Moment hierarchy for the spin-1/2 Heisenberg model on a bond-depleted square lattice, J = (0.4, −0.5, 1, 1)

Spins 1/2 sit on an infinite square lattice with 3/10 of its bonds removed. Its 2D cell has five sites (A, B1, B2, C1, C2), and B1(1,0) is B1 shifted by (1,0) cells. Each cell's seven bonds form four symmetry classes:
class 1, J₁ = 0.4: B1–C2, B2–C1 (making dimers)
class 2, J₂ = −0.5: A–B1(1,0), A–B2(−1,0) (making three-site paths)
class 3, J₃ = 1: C1–C2(−1,1) (making dimers)
class 4, J₄ = 1: A–B1, A–B2 (making three-site paths)
H = Σ J Sᵢ·Sⱼ counts each bond once, with ħ = 1. Bound the ground-state energy per site, e.

Bounds and proved ranges are rounded outwards (lower ends down, upper ends up), and a tiny safety margin can shift even round values. Gaps and percentages come from the printed numbers.

Let c₁, c₂, c₃, c₄ be the means of ⟨S·S⟩ over each class. Then e = 0.16 c₁ − 0.2 c₂ + 0.2 c₃ + 0.4 c₄. Adding angular momenta shows −c₂ ≥ −1/4 on a bond, c₃ ≥ −3/4 on a bond, 2c₄ ≥ −1 on a two-arm star (A, B1, B2) and c₁ + c₃ ≥ −1 on a two-arm star (C1, B2, C2(−1,1)). Multiplying by 0.2, 0.04, 0.2 and 0.16 and summing gives e ≥ −0.4400.

Any state bounds e from above. These repeat a unit along the given cell vectors, perhaps with commuting or disjoint gates on top, so that interval arithmetic can evaluate them on the infinite lattice.
optimized unit | repeated by | e ≤
ten unentangled spins | (2,0) (0,1) | −0.24 + 10⁻⁶
ten spins with 14 commuting gates exp(−iθSᶻSᶻ), one a bond, in local axes | (2,0) (0,1) | −0.3720
one 12-site and one 8-site cluster | (2,1) (2,−1) | −0.3776
two 10-site clusters joined by four 4-site gates | (4,0) (0,1) | −0.3819

The matrix ⟨P†Q⟩ over any list of operators is positive semidefinite in every state. A ground state averaged over symmetries keeps its energy, so entries can be equated under translations and 2 point operations, and many vanish or coincide by spin symmetries and time reversal. Optimizing over the remaining entries, or moments, is a semidefinite program, whose dual certificate is verified in interval arithmetic. Lists are centred on A, B1 and C1, with 1 included, and reach is the sum of an operator's sites' distances from the centre, in bonds. For example, with A, B1(1,0), B1 as sites 0 to 2, the matrix's real part, summed over components, includes
P \ Q | S₀ | S₁ | S₂ | iS₀×S₁ | iS₀×S₂
S₀ | 3/4 | c₂ | c₄ | −c₂ | −c₄
S₁ | c₂ | 3/4 | ⟨S₁·S₂⟩ | c₂ | 0
S₂ | c₄ | ⟨S₁·S₂⟩ | 3/4 | 0 | c₄
iS₀×S₁ | −c₂ | c₂ | 0 | 3/8 − (1/2)c₂ | (1/2)⟨S₁·S₂⟩
iS₀×S₂ | −c₄ | 0 | c₄ | (1/2)⟨S₁·S₂⟩ | 3/8 − (1/2)c₄

rung | operators added (how many at each centre) | moments | e ≥ | relative gap to −0.3819 | uncertified c₁, c₂, c₃, c₄ | seconds
1 | Sᵢ to reach 1 (5+4+3) | 12 | −0.7201 | 89% | −0.75, 0.75, −0.75, −0.75 | <0.1
2 | Sᵢ to reach 4 (29+29+25) | 148 | −0.7201 | 89% | −0.75, 0.75, −0.75, −0.75 | <0.1
3 | Sᵢ·Sⱼ on bonds to reach 5 (20+20+13) | 253 | −0.4829 | 26% | −0.52, 0.23, −0.62, −0.57 | <0.1
4 | Sᵢ×Sⱼ on bonds to reach 5 (20+20+13) | 460 | −0.4033 | 5.6% | −0.23, 0.19, −0.67, −0.48 | 0.2
5 | rank-2 SᵢSⱼ on bonds to reach 5 (20+20+13) | 460 | −0.4033 | 5.6% | −0.23, 0.19, −0.67, −0.48 | 0.2
6 | products of spins two steps apart to reach 2 (36+27+12) | 880 | −0.3986 | 4.4% | −0.22, 0.18, −0.67, −0.48 | 0.5
7 | three-spin products to reach 3 (56+40+16) | 1378 | −0.3963 | 3.8% | −0.21, 0.18, −0.68, −0.48 | 2
8 | Sᵢ to reach 7 (81+80+74); Sᵢ·Sⱼ on bonds to reach 7 (32+31+28); Sᵢ×Sⱼ on bonds to reach 7 (32+31+28); rank-2 SᵢSⱼ on bonds to reach 7 (32+31+28); products of spins two steps apart to reach 4 (84+72+36); three-spin products to reach 4 (64+44+16) | 4412 | −0.3942 | 3.2% | −0.20, 0.18, −0.68, −0.48 | 23
Rank 2 is the symmetric traceless part of the tensor product, and pairs two steps apart get all three products. Three-spin products live on connected triples, as Sᵢ(Sⱼ·Sₖ) and Sᵢ·(Sⱼ×Sₖ). The levels of a two-arm star require 2c₄ ≥ −1, but rungs 1, 2 and 3 have −1.50, −1.50 and −1.14. Rung 4 has −0.96.

Starting from rung 7's −0.3963, each group of operators is either dropped or extended by one shell, and the extensions' gains were used to choose rung 8:
operators | e ≥ if dropped | next reach (how many) | moments | e ≥ if extended
Sᵢ | −0.4000 | 5 (43+43+39) | 1809 | −0.3956
Sᵢ·Sⱼ on bonds | −0.3963 | 7 (32+31+28) | 1579 | −0.3963
Sᵢ×Sⱼ on bonds | −0.3996 | 7 (32+31+28) | 1780 | −0.3958
rank-2 SᵢSⱼ on bonds | −0.3963 | 7 (32+31+28) | 1981 | −0.3963
products of spins two steps apart | −0.3980 | 4 (84+72+36) | 2050 | −0.3955
three-spin products | −0.3986 | 4 (64+44+16) | 1500 | −0.3962
Dropping Sᵢ costs most, 0.0037 or 26% of that rung's gap. Adding Sᵢ·Sⱼ on bonds gained 0.2372 at first, but none of that is lost by dropping them now.

Rung 8 raises the −0.4400 worked out above to −0.3942, with a separate certificate that isn't printed. So −0.3942 ≤ e ≤ −0.3819, which is 0.1419 to 0.1542 below the unentangled state's −0.24. Quantum Monte Carlo on 880 sites at temperature 1/40 gives an uncertified −0.3880 ± 0.0001, 50% of the way from the lower bound to the upper. Minimizing and maximizing a mean under rung 7 and e ≤ −0.3819 bounds it too.
symmetry-averaged mean | rung 8, uncertified | best trial state | proved range
c₁ | −0.196 | −0.156 | −0.402 to −0.005
c₂ | 0.176 | 0.135 | 0.071 to 0.235
c₃ | −0.683 | −0.700 | not run
c₄ | −0.478 | −0.475 | −0.501 to −0.410
S·S on A–C1 (2 steps) | 0.104 | not run | −0.033 to 0.209
S·S on A–A(1,0) (2 steps) | −0.146 | not run | −0.297 to 0.003
S·S on A–B1(−1,0) (3 steps) | 0.154 | not run | ≥ −0.033
S·S on A–B1(2,0) (3 steps) | −0.124 | not run | not run
S·S on A–C1(1,0) (4 steps) | −0.063 | not run | not run

At other values of J₂, rung 7 and a state with commuting gates, its repeating unit and angles chosen afresh for each row, give these bounds, beside the rung's uncertified means:
J₂ | e ≥ | e ≤ | relative gap | c₁ | c₂ | c₃ | c₄ | S·S on A–C1
−1.1 | −0.4437 | −0.4127 | 7.5% | −0.19 | 0.21 | −0.69 | −0.46 | 0.11
−0.9 | −0.4271 | −0.3979 | 7.3% | −0.19 | 0.20 | −0.69 | −0.46 | 0.11
−0.7 | −0.4112 | −0.3843 | 7.0% | −0.20 | 0.19 | −0.68 | −0.47 | 0.11
−0.3 | −0.3828 | −0.3612 | 6.0% | −0.22 | 0.16 | −0.67 | −0.49 | 0.11
−0.1 | −0.3717 | −0.3520 | 5.6% | −0.23 | 0.12 | −0.67 | −0.49 | 0.11
0.3 | −0.3818 | −0.3634 | 5.1% | −0.24 | −0.18 | −0.66 | −0.47 | 0.12